An off-centre donor in a parabolic wire

The confinement has ω_x = 0.1 and ω_y = 0.1. In effective atomic units and without spin, H = ½p² + 0.005(x − 0.5)² + 0.005y² − 1/r. Enclose E, the lowest level with odd parity under y → −y and even parity under z → −z, in the 3D continuum.

Bounds, including intermediate ones, are rounded outwards (lower ones down, upper ones up). Gaps and percentages come from the printed numbers.

Expanded, H = H₀ − 1/r with H₀ = ½p² + 0.005ρ² − 0.005x + 0.00125, where ρ² = x² + y². Its normal modes have Ω = 0.1 along x; Ω = 0.1 along y, with one quantum of 0.1 for the odd parity, and motion along z is free. So its spectrum in the sector starts at E₀ = 0.2.

Dropping the harmonic terms leaves the Coulomb level n = 2, so E ≥ −1/8. Giving 0.385p² to the attraction puts its level n = 2 at −0.125/0.77. Then H₀ − 0.385p² starts at 0.2·√0.23 ≥ 0.0959. Together, E ≥ −0.0665. From above, the trial function r e^(−λr) with nℓ, abs(m) = 2p, 1 has ⟨H⟩ = 0.5λ² − 0.5λ + 0.00125 + 0.03/λ², and λ = 0.69 gives E ≤ −0.0426.

To prove E ≥ ε, show that H − ε has no negative eigenvalue. For a share t of the kinetic energy, write H − ε = [t(p² + λ²)/2 − 1/r] + W. The bracket is diagonal in the Sturmians, which are Coulomb functions with the common exponent λ and ⟨1/r⟩ = 1. Its entries are tλn − 1, with n = radial nodes + ℓ + 1, so only the first few are negative. If W ≥ 0, then W ≥ WP(PWP)⁻¹PW for any projector P (Aronszajn), and with P on a few Sturmians that leaves a finite matrix. For one function φ, with w = ⟨s, Wφ⟩ on each Sturmian s, the determinant changes sign, so that one negative eigenvalue is lifted, if ⟨φ, Wφ⟩ + Σw²/(tλn − 1) < 0. Sturmians left out of a table have w = 0.

Take t = 0.677, λ = 0.7 and ε = −0.0526. Then H₀ − 0.3385p² starts at 0.2·√0.323 ≥ 0.11366. That is at least ε + tλ²/2 = 0.113265, so W ≥ 0. For the single Sturmian φ with nℓ, abs(m) = 2p, 1,
  Wφ = [0.4522/r − 0.19115 + 0.005ρ² − 0.005x]φ.
The table has each operator's element between s and φ at λ = 1. By scaling, w is their sum with the weights −0.19115/0.7 ≈ −0.27307, 0.005/0.7³ ≈ 0.014577 and −0.005/0.7² ≈ −0.010204, plus 0.4522 for s = φ.
s (nℓ, abs(m)) | overlap | ρ² | x | w | tλn − 1 | w²/(tλn − 1)
2p, 1 | 2 | 12 | 0 | 0.08098 | −0.0522 | −0.1256
3p, 1 | −1 | −18 | 0 | 0.01068 | 0.4217 | 2.7e-4
3d, 2 | 0 | 0 | −3 | 0.03061 | 0.4217 | 0.002222
4p, 1 | 0 | 18√10/5 | 0 | 0.1659 | 0.8956 | 0.03073
4d, 2 | 0 | 0 | √6/2 | −0.01250 | 0.8956 | 1.7e-4
4f, 1 | 0 | −8√15/5 | 0 | −0.09033 | 0.8956 | 0.009111
5p, 1 | 0 | −6√5/5 | 0 | −0.03911 | 1.3695 | 0.001117
5f, 1 | 0 | 2√30/5 | 0 | 0.03194 | 1.3695 | 7.4e-4
The last column and ⟨φ, Wφ⟩ = 0.08098 add up to −2.6e-4 < 0. That lifts the bracket's only negative entry, so E ≥ −0.0526.

A mixture φ = Σ c·s does better, at t = 0.79, λ = 0.6 and ε = −0.051. Then H₀ − 0.395p² starts at 0.2·√0.21 ≥ 0.091651. That covers ε + tλ²/2 = 0.0912. With ⟨X⟩ for ⟨s, Xφ⟩ at λ = 0.6,
  w = ⟨s, Wφ⟩ = 0.126·n·c − 0.12775⟨1⟩ + 0.005⟨ρ²⟩ − 0.005⟨x⟩.
s (nℓ, abs(m)) | c | ⟨1⟩ | ⟨ρ²⟩ | ⟨x⟩ | w | tλn − 1 | w²/(tλn − 1)
2p, 1 | 6 | 18.333 | 250.00 | 0 | 0.4200 | −0.052 | −3.392
3p, 1 | 1 | −5.0000 | −277.78 | 0 | −0.3722 | 0.422 | 0.3283
3d, 2 | 0 | 0 | 0 | −37.50 | 0.1875 | 0.422 | 0.08331
4p, 1 | 0 | −2.635 | 52.70 | 0 | 0.6001 | 0.896 | 0.4019
4d, 2 | 0 | 0 | 0 | 3.402 | −0.01701 | 0.896 | 3.2e-4
4f, 1 | 0 | 0 | −100.4 | 0 | −0.5020 | 0.896 | 0.2813
5p, 1 | 0 | 0 | 74.54 | 0 | 0.3727 | 1.37 | 0.1014
5d, 2 | 0 | 0 | 0 | 6.365 | −0.03183 | 1.37 | 7.4e-4
5f, 1 | 0 | 0 | −10.143 | 0 | −0.05072 | 1.37 | 0.0019
6p, 1 | 0 | 0 | −32.87 | 0 | −0.1644 | 1.844 | 0.015
6f, 1 | 0 | 0 | 21.52 | 0 | 0.1076 | 1.844 | 0.0063
Here Σ cw = 2.148 and the last column sums to −2.172. Their total is negative, so E ≥ −0.051.

Now P takes all Sturmians with n ≤ N. The upper bound is Rayleigh–Ritz's in the same shells, with its own λ, and both are checked in interval arithmetic.
N | functions | λ | t | lower | upper | gap/binding | seconds, given λ
2 | 1 | 0.75 | 0.62 | −0.0521 | −0.0425 | 0.038 | 0.03
3 | 3 | 0.95 | 0.443 | −0.0509 | −0.0470 | 0.016 | 0.05
4 | 7 | 0.8 | 0.567 | −0.05002 | −0.04906 | 0.0038 | 0.04
6 | 22 | 0.8 | 0.56 | −0.049731 | −0.049684 | 1.9e-4 | 0.03
8 | 50 | 1 | 0.4 | −0.0497092 | −0.0497036 | 2.2e-5 | 0.05
11 | 125 | 1 | 0.4 | −0.049705315 | −0.049705257 | 2.3e-7 | 0.1
The binding energy obeys 0.249705257 ≤ E₀ − E ≤ 0.249705315, and relative gaps use its lower end. The earlier lower bounds fall short of the best upper one by 30% (free atom), 6.7% (shared kinetic energy), 1.2% (one-function projection) and 0.52% (mixture). For a host like ZnSe (mass 0.16, permittivity 9) the energy unit is 53.8 meV, so this level lies about 13.4 meV below E₀.

Perturbation theory from −1/8 adds 0.12125 at first order, and −0.1690 (ℓ = 1), −0.00195 (ℓ = 2) and −0.01664 (ℓ = 3) at second order. Its total, −0.191, is below the best lower bound by 57% of the binding energy.

Keeping only the lowest angular momenta, at N = 8 and the same λ, with t searched afresh:
max ℓ | its weight in ψ at N = 11 (uncertified) | lower | upper
1 | 0.98958 | −0.05056 | −0.0475
2 | 0.00240 | −0.05025 | −0.0479
3 | 0.00781 | −0.049731 | −0.049632
4 | 4.0e-5 | −0.049725 | −0.049645
5 | 1.7e-4 | −0.0497096 | −0.0497006

The best Ritz function's moments (uncertified), with the first trial's in brackets, are ⟨1/r⟩ ≈ 0.329 (0.345), ⟨x²⟩ ≈ 2.89 (3.15), ⟨y²⟩ ≈ 8.58 (9.45), ⟨z²⟩ ≈ 3.90 (3.15) and ⟨x⟩ ≈ 0.167 (0).

Varying the offset, which leaves E₀ the same:
offset | binding at least | at most
0.05 | 0.25052 | 0.25054
0.3 | 0.25023 | 0.25025
0.5 | 0.24970 | 0.24971
0.65 | 0.24912 | 0.24914

The sector's lowest level of H + gx is concave in g, and its slope is the mean ⟨x⟩. So the chords between lower bounds at ±g and E ≤ −0.049705257 enclose that mean.
g | lower at g | lower at −g | mean ≥ | ≤
0.002 | −0.049438810 | −0.050106094 | 0.133 | 0.201
0.0001 | −0.049688809 | −0.049722156 | 0.1644 | 0.1690
0.00002 | −0.049701987 | −0.049708656 | 0.1635 | 0.1700